Two qubits with YY coupling, and one mode with transverse coupling

With Pauli matrices X, Y, Z and an untruncated oscillator a, in units of a's quantum,
H = 1.5(Z₁ + Z₂) − 0.5Y₁Y₂ + a†a + X₂(a + a†).
Bound the ground energy E from below, by sums of squares and by constraints on the ground state's moments.

Bounds are rounded outwards (lower ones down, upper ones up). Gaps and percentages come from the printed numbers, unless stated otherwise.

H is real and commutes with Z₁Z₂(−1)^(a†a). A Ritz state with up to 10 quanta gives E ≤ −3.35178382, which is S ≈ 0.310 below the uncoupled level at −3.0414. Dropping the square A†A with A = X₂ + a leaves −1 + 1.5(Z₁ + Z₂) − 0.5Y₁Y₂, so E ≥ −4.0414, a gap of 2.2 S.

Any other squares A†A may be dropped too, if what remains acts on the qubits alone. Letting A combine a, a† and qubit operators of the same symmetry gives −3.4069, closing 92% of that gap. Further terms in A, the best pair first, with the runners-up in brackets:
Z₁Z₂a and Z₁Z₂a†: −3.3618, 99% closed (in their place, the pair with Z₂a would reach about −3.3620 and that with X₁X₂a −3.4006).

Pruned and rounded, such a certificate is H = R + Σ Qᵢⱼvᵢ†vⱼ, with Q positive semidefinite and given by its lower triangle:
v = (X₁, iY₁, X₂, X₁Z₂, iY₁Z₂, iZ₁Y₂, a, a†, Z₁Z₂a, Z₁Z₂a†),
Q = [0.388; −0.374, 0.374; 0, −0.086, 0.874; 0.376, −0.368, 0.03, 0.374; −0.374, 0.376, −0.125, −0.374, 0.388; −0.125, 0.03, 0.789, −0.086, 0, 0.874; 0.003, −0.016, 0.339, −0.007, −0.026, 0.158, 0.449; −0.003, −0.016, 0.161, 0.007, −0.026, 0.158, 0, 0.051; −0.026, −0.007, 0.158, −0.016, 0.003, 0.339, −0.048, 0, 0.449; −0.026, 0.007, 0.158, −0.016, −0.003, 0.161, 0, 0.048, 0, 0.051].
Expanding reproduces H's terms with oscillators, here up to adjoints:
X₂a: 0.339 + 0.161 + 0.339 + 0.161 = 1
a†a: 0.449 + 0.051 + 0.449 + 0.051 = 1
X₁a: 0.003 − 0.003 + 0.003 − 0.003 = 0
iY₁a: 0.016 − 0.016 + 0.016 − 0.016 = 0
X₁Z₂a: −0.007 + 0.007 − 0.007 + 0.007 = 0
iY₁Z₂a: 0.026 − 0.026 + 0.026 − 0.026 = 0
iZ₁Y₂a: −0.158 + 0.158 − 0.158 + 0.158 = 0
Z₁Z₂a†a: −2·0.048 + 2·0.048 = 0
What remains is R = −3.374 + 0.004(Z₁ − Z₂) − 0.002Z₁Z₂, whose lowest eigenvalue gives E ≥ −3.38. This short version closes 96% of the first gap.

Allowing every A that is linear in the oscillator is the same as minimizing ⟨H⟩ over moments of degree 2 with all ⟨A†A⟩ ≥ 0, and gives −3.3615. An eigenstate also has ⟨[H, O]⟩ = 0, which that optimum violates. Of the most violated cases, these four gain most, with shares from unrounded bounds:
[H, iY₁X₂a†a] = i(Y₁a − Y₁a†) − Z₂a†a + 3(X₁X₂a†a − Y₁Y₂a†a) has the mean −0.053. Imposed alone, it closes 20% of what is left.
[H, X₁X₂a²] = −2X₁a − 2X₁X₂a² + 3i(X₁Y₂a² + Y₁X₂a²) has the mean 0.077. Imposed alone, it closes 15% of what is left.
[H, Z₁X₂a] = −Z₁ − Z₁X₂a + 3iZ₁Y₂a has the mean −0.046. Imposed alone, it closes 10% of what is left.
[H, X₂a] = −1 − X₂a + 3iY₂a + iY₁Z₂a has the mean 0.044. Imposed alone, it closes 9.4% of what is left.
A ground state has ⟨O†[H, O]⟩ ≥ 0 as well, since O cannot lower its energy. One case limits the fourth moment:
O = a²: ⟨2X₂a†²a + 2a†²a²⟩ ≤ 0.

In the table O runs over the products whose commutator fits the degree, and ⟨Oᵢ†[H, Oⱼ]⟩ is a positive matrix. A row keeps the bound from a subset of its constraints if that came out higher.
constraints | moments | lower bound | gap/S | time
degree 2: squares | 27 | −3.3615 | 0.031 | 10 ms
and [H, O] | 27 | −3.3536 | 0.0059 | 10 ms
and O†[H, O] | 27 | −3.35178393 | 3.5e-7 | 60 ms
degree 4: squares alone | 65 | −3.3615 | 0.031 | 40 ms
and O†[H, O] for O = a² | 65 | −3.35207 | 9.2e-4 | 40 ms
and [H, O] | 65 | −3.351841 | 1.8e-4 | 50 ms
and O†[H, O] | 65 | −3.35178393* | 3.5e-7 | 0.2 s
*Proved, but the solver was too inaccurate to tell whether these constraints give more.
Squares of degree 4 alone gain nothing, as their quartic terms cannot cancel. The solver's residuals are bounded with the ground state's ‖aᵏψ‖ ≤ 1, which follows from taking those powers for O. Maximizing ⟨H⟩ under the last row's constraints gives E ≤ −3.3517836 with no trial state.

With ⟨H⟩ held below the Ritz bound, the sixth row encloses these moments of the equal mixture of ground states:
moment | first row's optimum (uncertified) | proved
⟨Z₁⟩ | −0.990 | [−0.9895, −0.9893]
⟨Z₂⟩ | −0.795 | [−0.8110, −0.8106]
⟨Y₁Y₂⟩ | 0.140 | [0.1432, 0.1433]
⟨X₂a⟩ | −0.438 | [−0.3992, −0.3987]
⟨a²⟩ | 0.438 | [0.3987, 0.3992]
⟨a†a⟩ | 0.262 | [0.2179, 0.2184]